Casimir bounds for Fe₈ as a sulfide-bridged doubly bridged double cubane

All 8 sites are Fe³⁺ (s = 5/2). H = Σ J Sᵢ·Sⱼ over 14 bonds (model values, cm⁻¹):
J = 400 on 1–2, 7–8
J = 300 on 1–3, 1–4, 2–3, 2–4, 3–4, 3–6, 4–5, 5–6, 5–7, 5–8, 6–7, 6–8
Bound E₀, the lowest of its 1,679,616 energies, by splitting H into solvable pieces.

Bounds are rounded outwards (lower ones down, upper ones up). Gaps come from the printed bounds.

If H is a sum of pieces, E₀ is at least the sum of their lowest eigenvalues. S(A) sums the spins on the sites A, so S(A)² = Σ s(s+1) + 2Σ Sᵢ·Sⱼ. Two such spins of sizes a and b, coupled to c (written a ⊗ b → c), have S(A)·S(B) = [c(c+1) − a(a+1) − b(b+1)]/2. Images are under the 16 symmetries generated by (7 8), (3 4)(5 6), (1 2) and (1 7)(2 8)(3 5)(4 6).

Minimizing each bond, E₀ ≥ −2×400×(5/2)×(5/2 + 1) − 12×300×(5/2)×(5/2 + 1) = −38500. That would need S₃·S(1,2,4,6) = −4×8.75 = −35, below its minimum −27.5.

A star is a site with some of its neighbours. A linear program shares the couplings among stars:
  100 S₃·S(1,2,4,6) ≥ −100×(5/2)×(10 + 1) = −2750; likewise S₄·S(1,2,3,5), S₅·S(4,6,7,8) and S₆·S(3,5,7,8)
  200 S₁·S(2,3,4) ≥ −200×(5/2)×(15/2 + 1) = −4250; likewise S₂·S(1,3,4), S₇·S(5,6,8) and S₈·S(5,6,7)
  50 S₃·S(4,6) ≥ −50×(5/2)×(5 + 1) = −750; likewise S₄·S(3,5), S₅·S(4,6) and S₆·S(3,5)
Pairs in several pieces get their full J: 2×200 = 400 on 1–2; 200 + 100 = 300 on 1–3; 2×100 + 2×50 = 300 on 3–4, 3–6 (and pairs equivalent by symmetry). So E₀ ≥ −4×2750 − 4×4250 − 4×750 = −31000. No weights do better: ⟨Sᵢ·Sⱼ⟩ = −8.75 on 1–2, 3–4, 5–6, 7–8; −6.25 on 1–3, 1–4, 2–3, 2–4, 3–6, 4–5, 5–7, 5–8, 6–7, 6–8 obeys all such inequalities at this energy. But it makes S(1,2,3,4)² = 35 + 2×(−2×8.75 − 4×6.25) = −50, below its minimum 0.

Adding triangles and tetrahedra:
  150 S(1,2,3,4)² ≥ 0; likewise S(5,6,7,8)²
  100 S₁·S₂ ≥ −100×(5/2)×(5/2 + 1) = −875; likewise S₇·S₈
  300 S₃·S₆ ≥ −300×(5/2)×(5/2 + 1) = −2625; likewise S₄·S₅
Pairs in several pieces get their full J: 300 + 100 = 400 on 1–2 (and pairs equivalent by symmetry). Subtract the squares' s(s+1) terms, 1200×8.75 = 10500. So E₀ ≥ −2×875 − 2×2625 − 10500 = −17500. Bicliques such as S(1,2)·S(3,4) gain nothing.

S(A)², S(B)² and S(A)·S(B) commute, so mixed pieces are solvable too, bonded or not:
  150 S₃·S(1,2,4,6) + 35 S(1,2,4,6)² is least at 5/2 ⊗ 5 → 5/2: 150×(−15) + 35×30 = −1200 [4 images]
  10 S(1,2)·S(3,4) + 60 S(1,2)² is least at 0 ⊗ 5 → 5: 10×0 + 60×0 = 0 [2 images]
  −70 S₃·S(5,7,8) + 35 S(5,7,8)² is least at 5/2 ⊗ 5/2 → 5: −70×6.25 + 35×8.75 = −131.25 [4 images]
Pairs in several pieces get their full J: 120 + 4×70 = 400 on 1–2; 150 + 2×70 + 10 = 300 on 1–3; 70 − 70 = 0 on 1–5; 2×150 = 300 on 3–4, 3–6; 2×70 − 2×70 = 0 on 3–5 (and pairs equivalent by symmetry). Subtract the squares' s(s+1) terms, 1220×8.75 = 10675. So E₀ ≥ −4×1200 − 4×131.25 − 10675 = −16000.

Any state's mean energy bounds E₀ from above. A collinear state with 2, 3, 5, 7 down frustrates 1–4, 2–3, 5–7, 6–8 and gives −2×2500 − 8×1875 + 4×1875 = −12500. In a coupled state Sᵢ acts as gᵢS(A) (projection theorem), with g = 1 at first. Joining A to B adds the energy K times the product S(A)·S(B), where K = Σ J gᵢgⱼ over the bonds between them:
  Align S(3,5) to 5: g = 1/2.
  Align S(4,6) to 5: g = 1/2.
  S₁ with S₂, 5/2 ⊗ 5/2 → 0: product (0 − 8.75 − 8.75)/2 = −8.75, K = 400, energy −3500.
  S₇ with S₈, 5/2 ⊗ 5/2 → 0: product (0 − 8.75 − 8.75)/2 = −8.75, K = 400, energy −3500.
  S(3,5) with S(4,6), 5 ⊗ 5 → 0: product (0 − 30 − 30)/2 = −30, K = 4×300×(1/2)×(1/2) = 300, energy −9000.
So E₀ ≤ −2×3500 − 9000 = −16000, with S = 0.

method | certified E₀ | relative gap to −16000
14 bonds | ≥ −38500 | 141%
+ 60 stars | ≥ −31000 | 94%
+ 10 triangles and tetrahedra | ≥ −17500 | 9.4%
+ 7 bicliques | ≥ −17500 | 9.4%
10 pieces as above | ≥ −16000 | 0
SDP, ⟨O†O⟩ ≥ 0 for O linear in the spins (7 moments, <0.1 s) | ≥ −17501 | 9.4%
SDP, O quadratic (67 moments, <0.1 s) | ≥ −16000.01 | <0.001%
collinear | ≤ −12500 | 22%
coupled | ≤ −16000 | 0

The bounds meet: E₀ = −16000 cm⁻¹ exactly, and the coupled state minimizes every piece of the last split at once.